Anisotropic chiral Rabi model with a Stark term and a Kerr term: third level of a sector

A doublet (σz = ±1, σ₊ = σ₋† = |↑⟩⟨↓|) couples to untruncated oscillators a and b. In units of a's quantum,
H = a†a + b†b + 2.5σz + 0.25σz a†a + 0.1a†²a² + (aσ₊ + a†σ₋) + 0.2(b†σ₊ + bσ₋).
Enclose the third-lowest eigenvalue E among the states that H connects to |0,0,↓⟩ (no quanta in a, none in b).

Bounds are rounded outwards (lower ones down, upper ones up). Gaps and percentage errors come from the printed numbers.

aσ₊ annihilates |0,0,↓⟩, and b†σ₊ and a†σ₋ alternately generate |0,0,↓⟩, |0,1,↑⟩, |1,1,↓⟩, |1,2,↑⟩, |2,2,↓⟩, …. In this chain d(n) = ⟨n|H|n⟩ and β(n) = ⟨n−1|H|n⟩², counting sites from 0.
|j,j,↓⟩: d(2j) = j + j − 2.5 − 0.25j + 0.1j(j−1) = 0.1j² + 1.65j − 2.5, β(2j) = j.
|j,j+1,↑⟩: d(2j+1) = j + (j+1) + 2.5 + 0.25j + 0.1j(j−1) = 0.1j² + 2.15j + 3.5, β(2j+1) = 0.04(j+1).
Thus d = −2.5, 3.5, −0.75, 5.75, 1.2, 8.2, 3.35, 10.85, … and β = 0, 0.04, 1, 0.08, 2, 0.12, 3, 0.16, ….

For any weight q > 0, a link can lower the energy by at most qψ(n)² + (β/q)ψ(n−1)², by a completed square. So H ≥ diag R, with R(n) = d(n) − q(n) − β(n+1)/q(n+1) and q(0) = 0. For the tail, q(2j) = 0.8j and q(2j+1) = 0.8(j+1) give
R(2j) = 0.1j² + 1.65j − 2.5 − 0.8j − 0.05 = 0.1j² + 0.85j − 2.55,
R(2j+1) = 0.1j² + 2.15j + 3.5 − 0.8(j+1) − 1.25 = 0.1j² + 1.35j + 1.45.
Beyond site 6, R(n) ≥ R(8) = 2.45 ≥ x = 0.78, so there the pivots of H − x, eliminated inwards by p(n) = d(n) − x − β(n+1)/p(n+1), are at least q(n). From q(7) = 3.2, rounding down:
p(6): 2.57 − 0.16/3.2 → 2.52
p(5): 7.42 − 3/2.52 → 6.229
p(4): 0.42 − 0.12/6.229 → 0.4
p(3): 4.97 − 2/0.4 → −0.03
p(2): −1.53 + 0.08/0.03 → 1.136
p(1): 2.72 − 1/1.136 → 1.839
p(0): −3.28 − 0.04/1.839 → −3.302
With two negative pivots, Sylvester's law of inertia allows at most two levels below x, so E ≥ 0.78.

Cutting the chain after site 6 can only raise each level (Ritz). At x = 0.782, rounding up:
p(6): 2.568 → 2.568
p(5): 7.418 − 3/2.568 → 6.25
p(4): 0.418 − 0.12/6.25 → 0.399
p(3): 4.968 − 2/0.399 → −0.044
p(2): −1.532 + 0.08/0.044 → 0.287
p(1): 2.718 − 1/0.287 → −0.766
p(0): −3.282 + 0.04/0.766 → −3.229
Three are negative, so E < 0.782.

Likewise, with more digits and enough sites to converge, for levels 1 to 4:
level | uncoupled | lower | upper
1 | −2.5 | −2.5074 | −2.5073
2 | −0.75 | −0.9854 | −0.9853
3 | 1.2 | 0.7816 | 0.7817
4 | 3.35 | 2.7781 | 2.7782
Levels 1 and 2 stay at least 1.52 apart.

Levels 2 to 4 have the mean spacing D ≈ 1.88. Each row is a separate certificate, whose pivots keep more digits than the worked ones.
last site kept | lower (pivots) | upper (chain cut there) | gap/D | time
2 | −0.45 (tail) | 3.73 | 2.2 | 3 ms
3 | −0.45 (tail) | 3.73 | 2.2 | 3 ms
4 | 0.753 | 0.800 | 0.025 | 3 ms
5 | 0.7814 | 0.7845 | 0.0016 | 4 ms
7 | 0.7816166 | 0.7816196 | 1.6e-6 | 3 ms
8 | 0.781617715 | 0.781617737 | 1.2e-8 | 3 ms
(tail): set by the least R further out.

The uncertified eigenvector's largest weights are 92.1% on |2,2,↓⟩ and 7.3% on |1,2,↑⟩, with ⟨a†a⟩ ≈ 1.93, ⟨b†b⟩ ≈ 2.00 and ⟨σz⟩ ≈ −0.847. Second-order perturbation theory about site 4 gives 1.2 − 2/4.55 − 0.12/7 ≈ 0.7433, which is too low by 2.0% of D.